Anticommuting sets for a compass model in a field on a square pyramid

Each site has a spin ½ with Pauli matrices X, Y, Z, and a string is a product of these. Enclose the lowest eigenvalue E₀ of
  (a) H = −2Y₁Y₂ − 2Z₁Z₄ − 2X₁X₅ − 2X₂X₃ − 2Z₂Z₅ − 2Z₃Z₄ − 2Y₃Y₅ − 2X₄X₅ − Z₁ − Z₂ − Z₃ − Z₄ − Z₅
  (b) H = −4Y₁Y₂ − 4X₁X₄ − 4X₁X₅ − 4X₂X₃ − 4Z₂Z₅ − 4Z₃Z₄ − 4Y₃Y₅ − 4Y₄Y₅ − Y₁ − Y₂ − Y₃ − Y₄ − Y₅

Bounds are rounded outwards (lower ones down, upper ones up). Percentages come from the rounded numbers as printed.

(a) Giving each term its own lowest eigenvalue, E₀ ≥ −21. These terms anticommute:
  Y₁Y₂ with Z₁Z₄, X₁X₅, X₂X₃, Z₂Z₅, Z₁, Z₂
  Z₁Z₄ with X₁X₅, X₄X₅
  X₁X₅ with Z₂Z₅, Y₃Y₅, Z₁, Z₅
  X₂X₃ with Z₂Z₅, Z₃Z₄, Y₃Y₅, Z₂, Z₃
  Z₂Z₅ with Y₃Y₅, X₄X₅
  Z₃Z₄ with Y₃Y₅, X₄X₅
  Y₃Y₅ with X₄X₅, Z₃, Z₅
  X₄X₅ with Z₄, Z₅
A sum Σ aP of mutually anticommuting strings squares to Σ a², so it is at least −√(Σ a²). Splitting the terms into such groups,
  −2Y₁Y₂ − 2X₂X₃ − 2Z₂Z₅ ≥ −√(4 + 4 + 4) = −2√3
  −2Z₁Z₄ − 2X₁X₅ ≥ −√(4 + 4) = −2√2
  −2Z₃Z₄ − 2X₄X₅ − 2Y₃Y₅ ≥ −√(4 + 4 + 4) = −2√3
  −Z₁ − Z₂ − Z₃ − Z₄ − Z₅ ≥ −5 (term by term)
and E₀ ≥ −5 − 2√2 − 4√3 ≥ −14.7567.

Putting a = ⟨P⟩ gives Σ⟨P⟩² ≤ 1 on any such set. These inequalities can be added with weights, even where the sets overlap. The weighted sets
  2 × {Y₁Y₂, X₂X₃, Z₂}
  4 × {Y₁Y₂, Z₁Z₄, X₁X₅}
  2 × {Y₁Y₂, X₁X₅, Z₁}
  2 × {X₄X₅, Z₄}
  1 × {Y₁Y₂, X₂X₃, Z₂Z₅}
  1 × {Y₁Y₂, X₁X₅, Z₂Z₅}
  2 × {X₂X₃, Z₂Z₅, Y₃Y₅}
  2 × {X₂X₃, Y₃Y₅, Z₃}
  4 × {Z₃Z₄, Y₃Y₅, X₄X₅}
  1 × {X₁X₅, Y₃Y₅, Z₅}
  1 × {Y₃Y₅, X₄X₅, Z₅}
add up to 10⟨Y₁Y₂⟩² + 4⟨Z₁Z₄⟩² + 8⟨X₁X₅⟩² + 7⟨X₂X₃⟩² + 4⟨Z₂Z₅⟩² + 4⟨Z₃Z₄⟩² + 10⟨Y₃Y₅⟩² + 7⟨X₄X₅⟩² + 2⟨Z₁⟩² + 2⟨Z₂⟩² + 2⟨Z₃⟩² + 2⟨Z₄⟩² + 2⟨Z₅⟩² ≤ 22. By Cauchy–Schwarz, with each squared coupling divided by its coefficient in that sum,
  ⟨H⟩² ≤ 22·(4/10 + 4/4 + 4/8 + 4/7 + 4/4 + 4/4 + 4/10 + 4/7 + 1/2 + 1/2 + 1/2 + 1/2 + 1/2) = 6116/35,
so E₀ ≥ −13.2191.

For an upper bound, start from the state with Z₁ = Z₂ = Z₃ = Z₄ = Z₅ = 1. With c = cos θ and s = sin θ, U = exp(iθG/2) has U†PU = cP + i·sPG if P anticommutes with G. Apply U in turn for
  G = X₃Y₅, c₁ = 24/25, s₁ = 7/25
  G = Y₁X₂, c₂ = 24/25, s₂ = 7/25
  G = Y₂X₃, c₃ = 24/25, s₃ = −7/25
  G = Y₁X₅, c₄ = 24/25, s₄ = −7/25
Only products of the fixed strings have nonzero means in the starting state, so ⟨Y₁Y₂⟩ = s₂ = 7/25, ⟨Z₁Z₄⟩ = ⟨Z₁⟩ = c₂c₄ = 576/625, ⟨X₁X₅⟩ = −c₂s₄ = 168/625, ⟨X₂X₃⟩ = −c₂s₃ = 168/625, ⟨Z₂Z₅⟩ = c₁c₂c₃c₄ = 331776/390625, ⟨Z₃Z₄⟩ = ⟨Z₃⟩ = c₁c₃ = 576/625, ⟨Y₃Y₅⟩ = s₁c₃c₄ + s₂s₃s₄ = 7/25, ⟨X₄X₅⟩ = 0, ⟨Z₂⟩ = c₂c₃ = 576/625, ⟨Z₄⟩ = 1, ⟨Z₅⟩ = c₁c₄ = 576/625. This gives ⟨H⟩ = −2·(7/25) − 2·(576/625) − 2·(168/625) − 2·(168/625) − 2·(331776/390625) − 2·(576/625) − 2·(7/25) − 576/625 − 576/625 − 576/625 − 1 − 576/625 ≤ −12.2666.

Hence −13.2191 ≤ E₀ ≤ −12.2666, a gap of 7.8% of the trial energy's depth below the spectrum's mean (at 0). Numerically (uncertified) E₀ ≈ −12.5805, so the lower bound has 67% of the slack. In the numerical ground state the sets have Σ⟨P⟩² ≈ 0.99, 0.95, 0.99, 0.99, 0.81, 0.82, 0.80, 0.99, 0.90, 0.94, 0.90. Equality in the bound would need, among other things, ⟨X₄X₅⟩ ≈ 0.48, ⟨X₂X₃⟩ ≈ 0.48 and ⟨X₁X₅⟩ ≈ 0.42, where that state has 0.28, 0.33 and 0.34.

(b) Term by term, E₀ ≥ −37. These terms anticommute:
  Y₁Y₂ with X₁X₄, X₁X₅, X₂X₃, Z₂Z₅
  X₁X₄ with Z₃Z₄, Y₄Y₅, Y₁, Y₄
  X₁X₅ with Z₂Z₅, Y₃Y₅, Y₄Y₅, Y₁, Y₅
  X₂X₃ with Z₂Z₅, Z₃Z₄, Y₃Y₅, Y₂, Y₃
  Z₂Z₅ with Y₃Y₅, Y₄Y₅, Y₂, Y₅
  Z₃Z₄ with Y₃Y₅, Y₄Y₅, Y₃, Y₄
Grouping the terms,
  −4Y₁Y₂ − 4X₂X₃ ≥ −√(16 + 16) = −4√2
  −4X₁X₄ − 4Z₃Z₄ − 4Y₄Y₅ ≥ −√(16 + 16 + 16) = −4√3
  −4X₁X₅ − 4Z₂Z₅ − 4Y₃Y₅ ≥ −√(16 + 16 + 16) = −4√3
  −Y₁ − Y₂ − Y₃ − Y₄ − Y₅ ≥ −5 (term by term)
and E₀ ≥ −5 − 4√2 − 8√3 ≥ −24.5133.

The weighted sets
  1 × {X₁X₄, Y₁}
  1 × {X₂X₃, Z₃Z₄, Y₃}
  1 × {X₁X₄, Z₃Z₄, Y₄}
  1 × {Y₁Y₂, X₂X₃, Z₂Z₅}
  3 × {Y₁Y₂, X₁X₅, Z₂Z₅}
  1 × {X₂X₃, Z₂Z₅, Y₂}
  1 × {X₁X₅, Z₂Z₅, Y₅}
  2 × {X₂X₃, Z₃Z₄, Y₃Y₅}
  2 × {X₁X₅, Z₂Z₅, Y₃Y₅}
  4 × {X₁X₄, Z₃Z₄, Y₄Y₅}
add up to 4⟨Y₁Y₂⟩² + 6⟨X₁X₄⟩² + 6⟨X₁X₅⟩² + 5⟨X₂X₃⟩² + 8⟨Z₂Z₅⟩² + 8⟨Z₃Z₄⟩² + 4⟨Y₃Y₅⟩² + 4⟨Y₄Y₅⟩² + ⟨Y₁⟩² + ⟨Y₂⟩² + ⟨Y₃⟩² + ⟨Y₄⟩² + ⟨Y₅⟩² ≤ 17. By Cauchy–Schwarz,
  ⟨H⟩² ≤ 17·(16/4 + 16/6 + 16/6 + 16/5 + 16/8 + 16/8 + 16/4 + 16/4 + 1 + 1 + 1 + 1 + 1) = 7531/15,
so E₀ ≥ −22.4069.

For an upper bound, take these blocks side by side (unnormalized, with Z = 1 on ↑):
  −2i|↑↑⟩ + 3|↑↓⟩ + 3|↓↑⟩ + 2i|↓↓⟩ on sites 1 and 4, with ⟨X₁⟩ = ⟨Z₄⟩ = 0, ⟨Y₁⟩ = ⟨Y₄⟩ = 12/13, ⟨X₁X₄⟩ = 5/13
  3|↑↑↑⟩ + 2i|↑↑↓⟩ + 4i|↑↓↑⟩ − 3|↑↓↓⟩ + 3i|↓↑↑⟩ − 4|↓↑↓⟩ − 2|↓↓↑⟩ − 3i|↓↓↓⟩ on sites 2, 3 and 5, with ⟨Y₂⟩ = ⟨Y₃Y₅⟩ = 17/19, ⟨Y₃⟩ = ⟨Y₅⟩ = 18/19, ⟨Z₃⟩ = ⟨X₅⟩ = 0, ⟨X₂X₃⟩ = ⟨Z₂Z₅⟩ = 6/19
A term's mean is the product of its parts' means in the blocks. This gives ⟨H⟩ = −4·(12/13)·(17/19) − 4·(5/13) − 4·(6/19) − 4·(6/19) − 4·(17/19) − 4·(12/13)·(18/19) − 12/13 − 17/19 − 18/19 − 12/13 − 18/19 = −4713/247 ≤ −19.0809.

Hence −22.4069 ≤ E₀ ≤ −19.0809, a gap of 17% of the trial energy's depth below the spectrum's mean (at 0). Numerically E₀ ≈ −20.7221, so the lower bound has 51% of the slack. In the ground state the sets have Σ⟨P⟩² ≈ 0.91, 0.96, 0.94, 0.82, 0.80, 0.95, 0.93, 0.86, 0.79, 0.91. Equality in the bound would need, among other things, ⟨X₂X₃⟩ ≈ 0.61, ⟨X₁X₅⟩ ≈ 0.51 and ⟨Z₂Z₅⟩ ≈ 0.38, where that state has 0.40, 0.38 and 0.31.